⁴⁹Cr in the f7/2–p3/2 shell model with a contact force, spin 5/2

⁴⁹Cr is modelled as four protons and five neutrons outside an inert ⁴⁰Ca core, in the finite basis of the orbits 0f7/2 and 1p3/2 at ε = 0 and 2.1 MeV. They interact only through the contact force −C b³ δ(r₁ − r₂), for oscillator orbitals of length b, with C = 60 MeV for pairs of isospin 0 and 80 MeV for isospin 1. Bound E, the lowest of the 2,995 levels with spin I = 5/2.

Bounds are rounded outwards (lower ones down, upper ones up). Gaps come from the printed numbers.

Diagonal elements of the interaction V, in MeV:
f7/2–f7/2, J = 0…7: −3.89, −1.53, −0.93, −0.72, −0.45, −0.69, −0.23, −1.19
f7/2–p3/2, J = 2…5: −0.56, −0.63, −0.05, −1.10 (T = 0) and −1.13, 0, −0.35, 0 (T = 1)
p3/2–p3/2, J = 0…3: −2.88, −1.30, −0.58, −1.30
Between J = 0 pairs in f7/2, p3/2, V ≈ [−3.89, −1.55; −1.55, −2.88].

Average over all determinants of protons (f7/2)⁴, neutrons (f7/2)⁵. Pair counts times means of the unrounded V, isospin 0 then 1, are 11.25·(−0.9728) + 24.75·(−0.5559) for f7/2–f7/2. With Σε = 0, this centroid, taken without regard to spin, is −24.70.

H is the sum over 36 pairs of V + (ε₁ + ε₂)/8, whose lowest eigenvalues, with their (J, T), are at least −4.853 (0, 1), −1.896 (1, 0), −1.545 (2, 1) and −1.395 (0, 1). So E ≥ 36·(−4.853) ≥ −174.71. By Sasaki's bound one pair state holds at most (9 − 1)/2 = 4 pairs, so filling the multiplets gives E ≥ 12·(−4.853) + 12·(−1.896) + 12·(−1.545) ≥ −99.53.

Minimizing ⟨H⟩ over two-body density matrices that obey necessary conditions gives a lower bound. Coupled to good angular momentum, the matrix has 30 entries, with ⟨I²⟩ = 35/4 (which fixes the spin only on average) and ⟨T²⟩ ≥ 3/4. D, Q and G require ⟨O†O⟩ ≥ 0 for O = aa, a†a† and a†a, and T1 and T2 require ⟨O†O + OO†⟩ ≥ 0 for a†a†a† and a†a†a, in blocks labelled by the rank and isospin of O. Where a row's optimum clearly violates a block not yet imposed, one is named.
conditions | blocks, largest size | E ≥ | gap | violated eigenvalue | time
D | 12, 3 | −119.03 | 1019% | G(1, 0): −3.4 | 10 ms
DQ | 24, 3 | −119.03 | 1019% | G(1, 0): −3.4 | 30 ms
DG | 28, 4 | −41.57 | 100% | T2(5/2, 1/2): −0.16 | 30 ms
DQG | 40, 4 | −41.57 | 100% | T2(5/2, 1/2): −0.16 | 40 ms
+T1 | 58, 12 | −41.45 | 99% | T2(7/2, 1/2): −0.15 | 80 ms
+T2 | 79, 34 | −37.21 | 48% | – | 0.2 s
From above, diagonalization (27,709 states, 3 s) gives −33.13. So −37.21 ≤ E ≤ −33.13 MeV, with the lower bound from the +T2 row, whose own certificate isn't printed. Gaps to that upper bound are shares of 8.43 MeV, the trial state's gain below the centroid.

In the trial state, the DQG certificate's squares make up its gap of 8.44 MeV (G 80%, D 20%). Of its 16 G blocks, these matter most. Listed, from unrounded values, are the lowest eigenvalue at the DQ optimum, the MeV lost if the block is dropped, its squares' value in the trial state, and the main transitions in its leading square.
block | eigenvalue | loss | value | transitions
(3, 0) | −3.43 | 5.4 | 1.43 | 55% f7/2→f7/2, 36% p3/2→f7/2, 8% f7/2→p3/2
(5, 0) | −1.62 | 4.4 | 1.83 | 77% f7/2→f7/2, 17% p3/2→f7/2, 6% f7/2→p3/2
(2, 0) | −1.62 | 1.9 | 0.70 | 70% p3/2→f7/2, 26% f7/2→p3/2
(1, 1) | −1.20 | 1.2 | 0.87 | 53% p3/2→p3/2, 47% f7/2→f7/2
(1, 0) | −3.43 | 0.40 | 0.18 | 100% p3/2→p3/2
(7, 0) | −0.72 | 0.31 | 0.60 | 100% f7/2→f7/2
(3, 1) | −0.82 | 0.30 | 0.73 | 34% p3/2→f7/2, 33% p3/2→p3/2, 27% f7/2→f7/2
(2, 1) | −0.28 | 0.097 | 0.22 | 60% p3/2→f7/2, 22% f7/2→f7/2, 17% p3/2→p3/2

The orbits' occupations (uncertified), and the number of pairs in the fullest J = 0 isotriplet:
optimum | f7/2 | p3/2 | pairs
DQ | 5.08 | 3.92 | 24.00
DQG | 7.59 | 1.41 | 3.73
+T1 | 7.55 | 1.45 | 3.72
+T2 | 8.38 | 0.62 | 3.21
diagonalization | 8.51 | 0.49 | 2.10

With ⟨H⟩ ≤ −33.13 added, the last rung proves that the lowest state has, on average, 5.72 to 9.00 nucleons in f7/2 and 0.00 to 3.28 in p3/2.